Ground-state energy of a 6:1 mixture of point ions with Z = 1 and 26 in 2 dimensions

Classical point ions of the species P and Q, with charges Z = 1 and 26, fill a plane in the proportions 6:1. The pair energy is Z_i Z_j/r. A rigid background of charge density −1 neutralizes them, so a formula unit takes the area 32. Bound E₀, the infimum of the energy per formula unit P₆Q over all periodic arrangements, with any cell.

Bounds are rounded outwards (lower ones down, upper ones up). Gaps and other differences come from the printed bounds.

Write 1/r = ∫ exp(−τr²) dτ/√(πτ). Each Gaussian is nonnegative and so is its transform, so it contributes at least the larger of 0 and ½[32π/τ − 682], from the mean density and ΣZ² = 682, before the background removes the first term. They cross at τ = (16/341)π. Integrating gives Onsager's smearing bound, E₀ ≥ −2 × 682 × √(16/341) ≥ −295.5.

Neutral crystals can coexist as thick slabs, and their energies add. The table gives Ewald energies per particle. It has the pure crystals and the best compounds tried (overall or for this composition), whose free parameters are tuned within a range.
formula | structure type | if unmixed | change | value, at most
P | triangular | – | – | −1.96051
Q | triangular | – | – | −259.91441
PQ | honeycomb | −130.93746 | −0.37 | −131.30718
P₂Q | centred honeycomb | −87.94514 | −0.58 | −88.52527
P₂Q | double rows (b/a = 2) | −87.94514 | −0.52 | −88.46454
P₃Q | centred kagome | −66.44899 | −0.26 | −66.71374
P₄Q | squares in squares | −53.55129 | −0.57 | −54.12530
P₆Q | triangles in triangles | −38.81107 | −0.59 | −39.39862
The lowest combination with the right composition is P₆Q, with E ≤ −275.790. Here P₆Q is p6mm with a = 6.079, Q at (0, 0), P at (0.412, 0.824).

More generally, replace each pair energy by a smooth h_ij(r) that is no larger. If the matrix of Fourier transforms ĥ_ij(k) is positive semidefinite, the sum of h over all pairs and self-pairs is a sum of squares over k, so keeping k = 0 alone gives E₀ ≥ [Σ n_i n_j ∫(h_ij − v_ij)/32 − Σ n_i h_ii(0)]/2, where n = 6, 1 and v_ij is the true pair energy. A semidefinite program takes h_ij as a Gaussian-smoothed pair energy plus a polynomial in r² times a Gaussian, and interval arithmetic verifies it. Its dual is the relaxed optimum, a set of neighbour shells (uncertified, and counted only above 0.02 neighbours) that no crystal need have. The table has the nearest shell of each kind of pair. Gaps are relative to the size of the upper bound.
method | P around P | Q around P | Q around Q | lower bound | gap | seconds (per Gaussian width)
Gaussians | – | – | – | −295.5 | 7.1% | –
degree 3 | 2 at 1.34 | 2.12 at 3.10 | – | −276.94 | 0.42% | 0.3
degree 7 | 2.36 at 1.36 | 2.48 at 3.31 | 4.65 at 5.93 | −275.987 | 0.071% | 0.4
degree 15 | 2.31 at 1.39 | 2.27 at 3.25 | 6.01 at 6.08 | −275.905 | 0.042% | 0.9
degree 25 | 2.35 at 1.40 | 2.25 at 3.25 | 6 at 6.08 | −275.900 | 0.040% | 1.9
So −275.900 ≤ E₀ ≤ −275.790. For comparison, P₆Q has 2 P around P at 1.43, 2 Q around P at 3.18 and 6 Q around Q at 6.08.

Do the species mix? For one species with Z = 1 at density 1, the same method proves an energy ε of at least −1.9605158 per particle. By scaling, a fully separated state, whatever its crystals, has E ≥ Σ n Z^(3/2) ε ≥ −271.678, and the pure crystals above give E ≤ −271.677. The combination above is lower, so mixing saves between 4.112 and 4.223 per formula unit.